The quadrupole polarizability of a harmonic well with a Lorentzian bump, in two dimensions

One particle moves in the 2D continuum with H = −½∇² + V and V = r²/2 + 10/(r² + 4). The positive function ψ = (1 + r²/4) exp(−r²/2) solves Hψ = Eψ with E = 3, and so is the ground state. For W = r² cos 2φ, bound α = 2⟨Wψ|(H − E)⁻¹|Wψ⟩/⟨ψ|ψ⟩ from both sides, using only averages in ψ. Bounds are rounded outwards. Widths are taken from the printed bounds; other table entries, intermediate steps and diagnostics use unrounded values.

As an exception, percentages come from the printed numbers.

The density ψ² has ⟨r²⟩ = 19/13, ⟨r⁴⟩ = 4 and ⟨r⁶⟩ = 204/13. With u = rψ′/ψ, ⟨u²r²⟩ = 120/13, ⟨u²r⁴⟩ = 648/13 and ⟨u²r⁶⟩ = 4200/13, and by parts ⟨2urᵏ⟩ = −(k + 2)⟨rᵏ⟩. The angular factor Y = cos 2φ has mean square 1/2, and −r²∇²Y = 4Y.

For a trial response Fψ, the energy above E is ½⟨|∇F|²⟩, so Hylleraas's principle reads α ≥ ⟨4FW − |∇F|²⟩. With F = f(r)Y this is (1/2)⟨4fr² − f′² − 4f²/r²⟩. The best multiple of r² gives Kirkwood's α ≥ (1/2)×8²/(152/13) = 52/19 ≈ 2.736. Adding r⁴ gives the matrix [152/13, 48; 48, 4080/13] and source v = (8, 408/13), so f = 442r²/601 − 15r⁴/1202 and α ≥ (1/2)×(42908/7813) = 21454/7813 ≈ 2.7459.

From above, take any flow J that carries the induced charge, −∇·(ψ²J) = 2ψ²W. Then ⟨4FW − |∇F|²⟩ = ⟨|J|² − |J − ∇F|²⟩, so α ≤ ⟨|J|²⟩ (Thomson's principle), with no need for a gap. For J = aY r̂ + br∇Y, any a(r) fixes 4b = 2r³ + ra′ + (1 + 2u)a, and α ≤ (1/2)⟨a² + 4b²⟩. A purely angular flow gives α ≤ (1/2)⟨r⁶⟩ = 102/13 ≈ 7.847. For a = cr, the bound is (1/8)[816/13 − 2×32c + Bc²], with B = 4×(120/13) − 8×(19/13) = 328/13. At c = 52/41 it is α ≤ 1478/533 ≈ 2.773. Two terms have B = [328/13, 1344/13; 1344/13, 7824/13] and the source 4v, so a = 2764r/1979 − 62r³/1979 and α ≤ 70778/25727 ≈ 2.7512.

With n terms on each side (powers 2, 4, 6, 8, … in f, and one lower in a):
n | ms | α ≥ | α ≤ | width/α
1 | 2 | 2.736 | 2.773 | 1.3%
2 | 5 | 2.7459 | 2.7512 | 0.19%
3 | 9 | 2.74679 | 2.74778 | 0.036%
4 | 18 | 2.74690 | 2.74714 | 0.0087%
6 | 55 | 2.746931 | 2.746948 | 0.00062%
8 | 88 | 2.7469325 | 2.7469341 | 5.8×10⁻⁵%
12 | 260 | 2.746932629 | 2.746932656 | 9.8×10⁻⁷%

Before rounding, the width is exactly ⟨|J − ∇F|²⟩. The flow accounts for 70% of it at n = 1 and 81% at n = 2. Kirkwood's value, 52/19, is 0.37% too low. Read backwards with the last row, Unsöld's α ≤ 2⟨W²⟩/Δ limits the gap Δ from E to this channel's spectrum to at most 1.457.